Three electrons in a box with a barrier, in one dimension

Three electrons (ħ = m = 1) move in the continuum between hard walls at x = ±4, in the potential v(x) = 2χ[−0.5, 0.5], where χ is 1 on its interval and 0 elsewhere. They have the softened Coulomb repulsion w(r) = 1/√(r² + 1). E is the lowest doublet, and E′ the lowest quartet.

Bounds, including those on w, one-electron levels and Onsager's cost, are rounded outwards (lower ones down, upper ones up). Tabulated gaps and the percentage recovered come from the printed numbers.

The lowest one-electron levels are:
orbital | free wavenumber | energy to first order in v | certified at least
1 | (1/8)π | 0.077 + 0.494 | 0.283
2 | (1/4)π | 0.308 + 0.025 | 0.327
3 | (3/8)π | 0.694 + 0.446 | 1.102
4 | (1/2)π | 1.234 + 0.091 | 1.305
5 | (5/8)π | 1.928 + 0.368 | 2.396
Dropping w gives E ≥ 2 × 0.283 + 0.327 = 0.893, and w ≥ w(8) ≥ 0.124 for each of three pairs raises that to 1.265.

Onsager: w is positive definite, so the three electrons with countercharges 1.1, 0.7 and 1.1 at −2.5, 0 and 2.5 have energy ≥ 0, self-terms included. In place of their repulsion, v gains 1.1w(|x + 2.5|) + 0.7w(|x|) + 1.1w(|x − 2.5|), at a cost of ½(3 + 1.1² + 0.7² + 1.1²)w(0) + 1.54w(2.5) + 1.21w(5) ≤ 3.765. The new levels give E ≥ 2 × 1.752 + 1.798 − 3.765 = 1.537, recovering 51% of w's effect (about 1.27).

A preliminary trial state gives E ≤ 2.17. Bazley's inequality w ≥ P[P(w + c)⁻¹P]⁻¹P − c holds for any projection P and shift c > 0. If P keeps the orbital products with energy under the cutoff 2.17 + 3c, all others stay at or above 2.17, and a finite matrix gives the bound. Projected singly, the pairs in the orbitals (1,1,2), even or odd under exchange, would trade means for harmonic means:
pair | number | ⟨w⟩ | 1/⟨1/(w + 0.15)⟩ − 0.15
(1,1) even | 1 | 0.521 | 0.408
(1,2) odd | 1.5 | 0.518 − 0.254 ≈ 0.264 | 0.251
(1,2) even | 0.5 | 0.518 + 0.254 ≈ 0.772 | 0.727
First order is about 0.893 + 0.521 + 1.5 × 0.264 + 0.5 × 0.772 ≈ 2.196. The cutoff 2.62 keeps twelve doublets and gives 2.141. The best trial state's main configurations in the first eight orbitals have these uncertified weights.
orbitals | energy | in that matrix's lowest state | in the best trial state
(1,1,2) | 2 × 0.283 + 0.327 = 0.893 | 0.9811 | 0.9735
(1,2,3) | 0.283 + 0.327 + 1.102 = 1.712 | 0.0123 | 0.0121
(1,1,4) | 2 × 0.283 + 1.305 = 1.871 | 0.0050 | 0.0059
(1,3,4) | 0.283 + 1.102 + 1.305 = 2.690 | left out | 0.0027
(2,3,3) | 0.327 + 2 × 1.102 = 2.531 | 0.0014 | 0.0023
(1,2,5) | 0.283 + 0.327 + 2.396 = 3.006 | left out | 0.0018
(2,4,4) | 0.327 + 2 × 1.305 = 2.937 | left out | 0.0009
all others | – | 0.0002 | 0.0008

Rayleigh–Ritz gives upper bounds, and gaps are relative to w's effect, 1.27.
c | cutoff | states | lower | upper | gap | time
0.15 | 2.62 | 12 | 2.141 | 2.175 | 2.7% | 30 ms
0.7 | 4.27 | 36 | 2.1602 | 2.1628 | 0.20% | 30 ms
2 | 8.17 | 129 | 2.16180 | 2.16201 | 0.017% | 40 ms
5 | 17.17 | 461 | 2.161923 | 2.161959 | 0.0028% | 0.12 s
10 | 32.17 | 1281 | 2.161926 | 2.161958 | 0.0025% | 0.92 s
At the fixed cutoff 17.17, c = 0.25 gives 2.161901, c = 2.5 gives 2.161920, c = 5 gives 2.161923 and c = 5.5 gives only the omitted states' 17.17 − 3 × 5.5 = 0.67. Altogether 2.161926 ≤ E ≤ 2.161958. Even without w, the enclosures of the orbital energies would leave a gap of 3.5×10⁻⁵.

The same method encloses the other state.
state | bound without w | main orbitals and weight | lower | upper | minus E
lowest quartet | 1.712 | (1,2,3), 98% | 2.790650 | 2.790714 | [0.628692, 0.628788]

Other repulsions give:
w | E | E′ − E
0.1/√(r² + 1) | [1.02331, 1.02335] | [0.79950, 0.79961]
0.25/√(r² + 1) | [1.21682, 1.21687] | [0.76975, 0.76988]
0.5/√(r² + 1) | [1.53593, 1.53597] | [0.72133, 0.72145]
1.5/√(r² + 1) | [2.77227, 2.77232] | [0.54187, 0.54200]